Weighted cluster bounds for the Hubbard model of poly(2,5-thienylene vinylene)

An infinite chain of C6H4S units is modelled by one π orbital on each of the sites A, B, C, D, F, G (carbon); E (sulfur). Each cell's bonds, with the far end's cell offset in brackets, are of five types:
  α: A–B, C–D, with t = 2.6
  β: F–G, with t = 2.6
  γ: B–C, with t = 2.2
  δ: D–F, G–A(1), with t = 2.2
  ζ: A–E, D–E, with t = 1.7
Coordination numbers are 3 for A and D, and 2 for B, C, E, F and G.

  H = −Σ_bonds t T_ij + Σ_sites (U/2) q_i²,

with T_ij = Σ_σ (c†_iσ c_jσ + h.c.) and q_i = n_i − Z_i. Here U = 8; Z = 1 on A, B, C, D, F and G; Z = 2 on E. Energies are in eV. There are n = 8/7 electrons per site, or 8 per cell, and e is the ground-state energy per site. How well do clusters of 2 to 7 sites, and stars, bound e from below?

Bounds are rounded outwards (lower ones down, upper ones up), and levels are rounded down unless marked “about”. Unless stated otherwise, gaps and percentages come from the printed numbers.

Single bonds. Sharing each site's terms equally among its bonds writes H − μ Σ q_i, with μ = 4, as a sum of two-site operators h.
  α, 2 per cell (1 = A, 2 = B): h = −2.6 T_12 + (4/3) q_1² + 2 q_2² − (4/3) q_1 − 2 q_2. With N = 0 to 4 electrons the lowest levels are 20/3, 10/3 − (1/15)√1621 ≥ 0.6492, −3.8156, −2.6 and 0.
  β, 1 per cell (1 = F, 2 = G): h = −2.6 T_12 + 2(q_1² + q_2²) − 2(q_1 + q_2). The levels are 8, 1.4, 2 − 0.4√194 ≥ −3.5714, −2.6 and 0.
  γ, 1 per cell (1 = B, 2 = C): h = −2.2 T_12 + 2(q_1² + q_2²) − 2(q_1 + q_2). The levels are 8, 1.8, 2 − 0.4√146 ≥ −2.8333, −2.2 and 0.
  δ, 2 per cell (1 = D, 2 = F): h = −2.2 T_12 + (4/3) q_1² + 2 q_2² − (4/3) q_1 − 2 q_2. The levels are 20/3, 10/3 − (1/15)√1189 ≥ 1.0345, −3.0610, −2.2 and 0.
  ζ, 2 per cell (1 = A, 2 = E): h = −1.7 T_12 + (4/3) q_1² + 2 q_2² − (4/3) q_1 − 2 q_2. The levels are 44/3, 6.1708, 0.6396, 2 − 0.1√689 ≥ −0.6249 and 0.
A cell has ⟨Σ q_i⟩ = 0, so e ≥ [2 × (−3.8156) − 3.5714 − 2.8333 + 2 × (−3.061) + 2 × (−0.6249)]/7 ≥ −3.0583.

Stars. Give each site its own terms and half of each of its bonds. Its neighbours then enter through a single orbital 2, with hopping ½√(Σt²).
  A and D: Σt² = 2.6² + 2.2² + 1.7², so h = −√3.6225 T_12 + 4 q_1², with lowest level −2.3 at N = 2.
  B and C: Σt² = 2.6² + 2.2², so h = −√2.9 T_12 + 4 q_1², with lowest level 2 − 0.2√390 ≥ −1.9497 at N = 2.
  E: Σt² = 2 × 1.7², so h = −√1.445 T_12 + 4 q_1², with lowest level −0.6462 at N = 2.
  F and G: Σt² = 2.6² + 2.2², so h = −√2.9 T_12 + 4 q_1², with lowest level 2 − 0.2√390 ≥ −1.9497 at N = 2.
So e ≥ [2 × (−2.3000) + 2 × (−1.9497) − 0.6462 + 2 × (−1.9497)]/7 ≥ −1.8636.

Upper bounds come from trial states. Uncorrelated sites, filled at random so as to minimize just the on-site terms, have energy 0. A Hartree–Fock state (local spins up to 0.34, hardly any net spin) gives e ≤ −1.2479. Matrix-product states of bond dimension 16, 40 and 100 give e ≤ −1.4989, −1.5033 and −1.5034. A gap is the distance from a lower bound to −1.5034, relative to the energy 1.5034 gained over the uncorrelated sites.

Anderson's clusters. Averaging a ground state over the lattice's symmetries keeps its energy and gives equivalent terms equal means. The equivalent sites are A ~ D, B ~ C and F ~ G. So if a cluster operator h has the same total coefficient, for each type of term, as one cell of H − μ Σ q_i, then 7e = ⟨h⟩, which is at least the lowest level λ of h over all sectors of particle number and Sᶻ. Each bound has its own best μ, and a cluster's means refer to a mixture of the lowest states of h with the right density. Several clusters (I, II, …) may share h, and then their λ add. In equal sharing, each of them counts once for every symmetric copy that it has per cell. The table gives the lower bound on e when each total is shared equally, and when the shares are optimized. Sites are named by position, so B1 is site B of cell 1.
row | sites | shape | bonds | largest sector | equal weights | optimized | gap | seconds
(a) | A0 B0 C0; D0 F0 G0; A0 B0 E0 | path; path; path | 1α 1γ; 1β 1δ; 1α 1ζ | 9 | −2.2314 | −2.0286 | 35% | 0.4
(b) | A0 B0 C0; D0 F0 G0; A0 D0 E0 | path; path; path | 1α 1γ; 1β 1δ; 2ζ | 9 | −2.2856 | −2.0366 | 35% | 0.4
(c) | C0 D0 E0 F0; A0 B0 C0 D0; C0 D0 F0 G0 | star; path; path | 1α 1δ 1ζ; 2α 1γ; 1α 1β 1δ | 36 | −1.9989 | −1.7914 | 19% | 0.6
(d) | C0 D0 E0 F0; A0 B0 C0 D0; D0 F0 G0 A1 | star; path; path | 1α 1δ 1ζ; 2α 1γ; 1β 2δ | 36 | −1.9505 | −1.7789 | 18% | 0.4
(e) | C0 D0 E0 F0 G0; A0 B0 C0 D0 E0 | tree; 5-ring | 1α 1β 1δ 1ζ; 2α 1γ 2ζ | 100 | −1.8391 | −1.7254 | 15% | 0.6
(f) | B0 C0 D0 E0 F0 G0; A0 B0 C0 D0 E0 F0 | tree; 5-ring, one dangling site | 1α 1β 1γ 1δ 1ζ; 2α 1γ 1δ 2ζ | 400 | −1.7831 | −1.5988 | 6.3% | 3
(g) | A0 B0 C0 D0 E0 F0 G0 | 5-ring, two dangling sites | 2α 1β 1γ 1δ 2ζ | 1225 | −1.7198 | −1.5829 | 5.3% | 2
Optimized, (f) with 6 sites beats every equal-weight row.

Number the sites as listed, from 1. Row (a) has bonds α 12, γ 23 in I, β 23, δ 12 in II and α 12, ζ 13 in III. Its optimized weights, at μ = 0.15, round to
  h on I = −3.66 T_12 − 2.2 T_23 + 1.97 q_1² + 7.19 q_2² − 0.18 q_3² − 0.33 q_1 − 1.61 q_2 + 0.09 q_3.
  h on II = −2.6 T_23 − 4.4 T_12 + 2.42 q_1² + 8.19 q_2² − 0.19 q_3² − 0.21 q_1 − 0.35 q_2 + 0.05 q_3.
  h on III = −1.54 T_12 − 3.4 T_13 + 3.61 q_1² + 0.99 q_2² + 4 q_3² + 0.24 q_1 + 1.22 q_2 − 0.15 q_3.
With 0, 1, 2, … electrons the lowest levels are about 10.83, 0.02, −5.134, −5.129, −5.131, −1.07, 7.13 on I; 10.93, −0.41, −6.180, −6.175, −6.167, −0.82, 9.91 on II; 19.44, 6.11, −1.97, −2.901, −2.895, 0.36, 6.06 on III. The proved minima give e ≥ [−5.1337 − 6.1800 − 2.9011]/7 ≥ −2.0307. A separate certificate, not shown, has less rounded coefficients, and its own minima over all particle numbers give −2.0286.

Row (d) has bonds α 12, δ 24, ζ 23 in I, α 12 34, γ 23 in II and β 23, δ 12 34 in III. Its optimized weights, at μ = 0.9, round to
  h on I = −2.79 T_12 − 2.2 T_24 − 3.4 T_23 + 6.76 q_2² + 1.24 q_1² + 4 q_3² + 0.25 q_4² − 0.01 q_2 + 0.26 q_1 − 0.9 q_3 + 0.21 q_4.
  h on II = −2.41(T_12 + T_34)/2 − 2.2 T_23 + 0.72(q_1² + q_4²)/2 + 6.76(q_2² + q_3²)/2 − 1.06(q_1 + q_4)/2 − 2.06(q_2 + q_3)/2.
  h on III = −2.6 T_23 − 2.2(T_12 + T_34)/2 + 0.52(q_1² + q_4²)/2 + 7.75(q_2² + q_3²)/2 − 0.73(q_1 + q_4)/2 − 2.01(q_2 + q_3)/2.
The levels are about 25.59, 11.01, 0.47, −2.87, −5.176, −5.183, −4.62, −0.44, 8.71 on I; 10.60, 3.75, −1.09, −2.45, −3.616, −3.616, −3.41, −0.48, 4.36 on II; 11.01, 3.36, −1.86, −2.84, −3.653, −3.654, −3.49, −0.15, 5.53 on III. The proved minima give e ≥ [−5.1829 − 3.6159 − 3.6543]/7 ≥ −1.7791. A separate certificate with less rounded coefficients gives −1.7789.

Row (e) has bonds α 12, β 45, δ 24, ζ 23 in I and α 12 34, γ 23, ζ 15 45 in II. Its optimized weights, at μ = −1.02, round to
  h on I = −2.57 T_12 − 2.6 T_45 − 4.4 T_24 − 2.06 T_23 + 6.69 q_2² + 1.27 q_1² + 2.2 q_3² + 7.02 q_4² + 0.98 q_5² + 0.64 q_2 + 1.16 q_1 + 1.18 q_3 + 1.01 q_4 + 1.03 q_5.
  h on II = −2.63(T_12 + T_34)/2 − 2.2 T_23 − 1.34(T_15 + T_45)/2 + 1.31(q_1² + q_4²)/2 + 6.73(q_2² + q_3²)/2 + 1.8 q_5² + 1.4(q_1 + q_4)/2 + 0.88(q_2 + q_3)/2 − 0.16 q_5.
The levels are about 18.56, 7.17, −0.95, −5.64, −7.34, −7.954, −7.952, −5.33, −2.14, 6.94, 19.80 on I; 13.28, 7.46, 2.05, −1.44, −3.76, −4.120, −4.126, −2.49, −0.52, 3.97, 10.32 on II. The proved minima give e ≥ [−7.9541 − 4.1260]/7 ≥ −1.7258. A separate certificate with less rounded coefficients gives −1.7254.

Row (g) has bonds α 12 34, β 67, γ 23, δ 46, ζ 15 45. In its certificate, at μ = 0.41, h is the sum over rows of the coefficient times the average of the operators.
operators | equal share | mean at equal shares (uncertified) | optimized coefficient, rounded
T_ij on α bonds, total −5.2:
  T_12 | 1/2 | 1.42 | −0.19
  T_34 | 1/2 | 1.05 | −5.01
T_ij on ζ bonds, total −3.4:
  T_15 | 1/2 | 0.49 | −0.64
  T_45 | 1/2 | 0.44 | −2.76
q_i² on A and D, total 8:
  q_1² | 1/2 | 0.23 | −0.24
  q_4² | 1/2 | 0.34 | 8.24
q_i² on B and C, total 8:
  q_2² | 1/2 | 0.26 | 1.27
  q_3² | 1/2 | 0.23 | 6.73
q_i² on F and G, total 8:
  q_6² | 1/2 | 0.32 | 6.85
  q_7² | 1/2 | 0.16 | 1.15
q_i on A and D, total −0.82:
  q_1 | 1/2 | 0.01 | −0.08
  q_4 | 1/2 | 0.01 | −0.74
q_i on B and C, total −0.82:
  q_2 | 1/2 | 0.03 | −0.16
  q_3 | 1/2 | 0.02 | −0.66
q_i on F and G, total −0.82:
  q_6 | 1/2 | 0.01 | −0.54
  q_7 | 1/2 | 0.01 | −0.28
The terms that leave no choice add −2.6 T_67 − 2.2 T_23 − 4.4 T_46 + 4 q_5² − 0.41 q_5.
The levels are about 43.28, 27.04, 13.32, 3.58, −2.69, −7.06, −10.12, −11.072, −11.080, −11.079, −10.30, −7.76, −2.77, 7.57, 21.54. The proved minimum gives e ≥ −11.0804/7 ≥ −1.5830. A separate certificate with less rounded coefficients gives −1.5829. Equal weights let ⟨T_12⟩ exceed ⟨T_34⟩ by 0.37, and the optimum brings both to about 1.29.

Reweighting (g) gains 0.1369, or 63% of its gap at equal weights. By the unrounded bounds of separate runs, reweighting only q_i² gives 43% of that gain, only T_ij gives 16% and only q_i gives under 1%. Reweighting all but q_i² gives 16%, all but T_ij gives 43% and all but q_i gives 98%.

The gap 0.0795 of (g) splits among the terms of H by the difference of their uncertified means:
term | coefficient per site | mean in the bound | in the best trial state | part of the gap
T_ij on α bonds | −26/35 | 1.2858 | 1.3828 | −0.0721
T_ij on β bonds | −13/35 | 1.4027 | 1.4299 | −0.0101
T_ij on γ bonds | −11/35 | 0.9541 | 0.7881 | 0.0522
T_ij on δ bonds | −22/35 | 0.9069 | 0.6569 | 0.1571
T_ij on ζ bonds | −17/35 | 0.5251 | 0.5085 | 0.0081
q_i² on A and D | 8/7 | 0.2927 | 0.2745 | −0.0208
q_i² on B and C | 8/7 | 0.2712 | 0.2632 | −0.0091
q_i² on E | 4/7 | 0.1199 | 0.1162 | −0.0021
q_i² on F and G | 8/7 | 0.2671 | 0.2463 | −0.0238
These approximate parts add up to 0.0794.

Result: −1.5829 ≤ e ≤ −1.5034 eV, a gap of 5.3%. The lower bound comes from the separate certificate for row (g). The best mean-field energy found, −1.2479, is too high by 0.2555 to 0.3350.